3-state Potts model on the edge-centred cubic lattice, with J₁, J₂ and J₃′

The infinite edge-centred cubic lattice consists of the integer points (x, y, z) with no odd coordinate (type A) or one (type B), with metric R² = x² + y² + z². Each site has one of 3 colours s, and H = Σ J δ(sᵢ, sⱼ), counting each pair once, with couplings labelled by symmetry class.

class | R² | example | pairs per site
1 | 1 | (0,0,0) to (1,0,0), A–B | 3/2
2 | 2 | (1,0,0) to (0,1,0), B–B | 3
3′ | 4 | (0,0,0) to (2,0,0), A–A | 3/4

Bound the ground-state energy per site, E₀, for (J₁, J₂, J₃′) = (−4, 1, 1), (−12, 6, 1) and (3, 1, 2).

With spatial averages P = ⟨δ(sᵢ, sⱼ)⟩, the energy per site is E = (3/2)J₁P₁ + 3J₂P₂ + (3/4)J₃′P₃′. An inequality that holds in every state of a small cluster can be averaged over all the cluster's symmetry images. That makes it a linear constraint on these moments in any configuration, periodic or not. Below, a, b, c, … are the values on a cluster's sites, in order, and brackets give the classes of their pairs. Each step adds a constraint that the last optimum violates, and minimizes E again. The steps were picked from a wider search, with the final certificate known.

For (−4, 1, 1), E = −6P₁ + 3P₂ + (3/4)P₃′. Term by term, E ≥ −6 at the moments (P₁, P₂, P₃′) = (1, 0, 0).
On the right triangle a (0,0,0), b (1,0,0), c (0,1,0) [ab, ac in class 1; bc in 2], weights −1, 1, 1 give ⟨Σ N²⟩ = 3 − 4P₁ + 2P₂ ≥ 1, or L₁ = 1 − 2P₁ + P₂ ≥ 0. Here N is the total weight of the sites of one colour, and 3 integers with a given sum have the least Σ N² when as equal as possible. It was −1 at the last optimum; now linear programming gives E ≥ −3 at (1, 1, 0).
On the straight row a (0,0,0), b (1,0,0), c (2,0,0) [ab, bc in 1; ac in 3′], weights 1, −1, 1 give ⟨Σ N²⟩ = 3 − 4P₁ + 2P₃′ ≥ 1, or L₂ = 1 − 2P₁ + P₃′ ≥ 0. It was −1, but (1/2, 0, 0) still reaches −3.
On the tetrahedron a (0,0,0), b (1,0,0), c (0,1,0), d (0,0,1) [ab, ac, ad in 1; bc, bd, cd in 2], weights −1, 1, 1, 1 give ⟨Σ N²⟩ = 4 − 6P₁ + 6P₂ ≥ 1+1, or L₃ = 1 − 3P₁ + 3P₂ ≥ 0. It was −1/2; now E ≥ −11/4 at (2/3, 1/3, 1/3).
The certificate is E + 11/4 = (3/2)L₁ + (3/4)L₂ + (1/2)L₃, in which no term is negative. From above, a search of periodic cells suggests colour 1 at (0,0,0), (1,0,0), (0,1,0), (0,1,2); otherwise colour 2, with periods (2,0,0), (0,2,2), (0,2,−2) (8-site cell). Per cell 8 of 12, 8 of 24 and 2 of 6 pairs are alike, which matches the optimum, so E₀ = −11/4.
Relative to the ordering energy (a uniformly random configuration’s energy minus this one’s), −3/4 + 11/4 = 2, the gap went 163%, 13%, 13%, 0, and dropping one constraint reopens it to 25% (L₁), 13% (L₂) or 13% (L₃). For general couplings the multipliers are (−3J₁ − 6J₂ − 3J₃′)/2 on L₁, 3J₃′/4 on L₂ and (J₁ + 4J₂ + J₃′)/2 on L₃. Varying J₃′ alone, the proof holds for 0 ≤ J₃′ ≤ 2. Below 0 the structure is beaten by colour 1 everywhere, with moments (1, 1, 1).

For (−12, 6, 1), E = −18P₁ + 18P₂ + (3/4)P₃′. With L₁ to L₃, E ≥ −6 at (1/2, 1/6, 0).
The certificate is E + 6 = 6L₃ + (3/4)P₃′. Take colour 1 at (0,0,1), (0,0,3); colour 2 at (0,0,0), (1,0,0), (1,0,2); otherwise colour 3, with periods (2,2,0), (2,0,2), (0,2,2) (8-site cell). Per cell 4 of 12, 0 of 24 and 0 of 6 pairs are alike, and the moments are (1/3, 0, 0), so E₀ = −6.
Relative to the ordering energy, 1/4 + 6 = 25/4, dropping one constraint reopens the gap to 48% (L₃). In this structure (0,0,0) and its periodic copies can each change at no cost, and no two share a term, so the residual entropy is at least (1/8) ln 2 per site.

For (3, 1, 2), E = (9/2)P₁ + 3P₂ + (3/2)P₃′. With L₁ to L₃, E ≥ 0 at (0, 0, 0).
On the sites of L₃, unit weights give ⟨Σ N²⟩ = 4 + 6P₁ + 6P₂ ≥ 4+1+1, or L₄ = −1 + 3P₁ + 3P₂ ≥ 0. It was −1; now E ≥ 1 at (0, 1/3, 0).
On a (0,0,0), b (1,0,0), c (2,0,0), d (0,1,0), e (2,1,0), f (0,2,0), g (1,2,0), k (2,2,0), with [ab] for δ(a, b), add these lines, whose means follow the arrows:
  [ab] + [ad] + [bc] + [ce] + [df] + [ek] + [fg] + [gk] → 8P₁
  [bd] + [be] + [dg] + [eg] → 4P₂
  [ac] + [af] + [ck] + [fk] → 4P₃′
Over 3⁸ states the least sum is 2, so L₅ = −1 + 4P₁ + 2P₂ + 2P₃′ ≥ 0. It was −1/3; now E ≥ 5/4 at (0, 1/3, 1/6).
The certificate is E − 5/4 = (1/2)L₄ + (3/4)L₅. Take colour 1 at (0,0,0), (2,1,0), (0,2,0), (0,1,2); colour 2 at (2,0,0), (1,2,0), (0,0,1), (1,0,2), (0,0,3); otherwise colour 3, with periods (2,2,2), (2,−2,2), (−2,2,2) (16-site cell). Per cell 0 of 24, 16 of 48 and 2 of 12 pairs are alike, which matches the optimum, so E₀ = 5/4.
Relative to the ordering energy, 3 − 5/4 = 7/4, the gap went 71%, 14%, 0, and dropping one constraint reopens it to 29% (L₄) or 14% (L₅). The simpler choice of colour 1 at (0,0,1), (0,0,3); colour 2 at (0,0,0), (1,0,0), (1,0,2); otherwise colour 3, with periods (2,2,0), (2,0,2), (0,2,2) (8-site cell) has moments (1/3, 0, 0), so the certificate's nonzero term is L₅ = 1/3, and it lies (3/4)·(1/3) = 1/4 above the lower bound.

The searches whose results were kept took 0.07 s, with candidate clusters and inequalities already listed.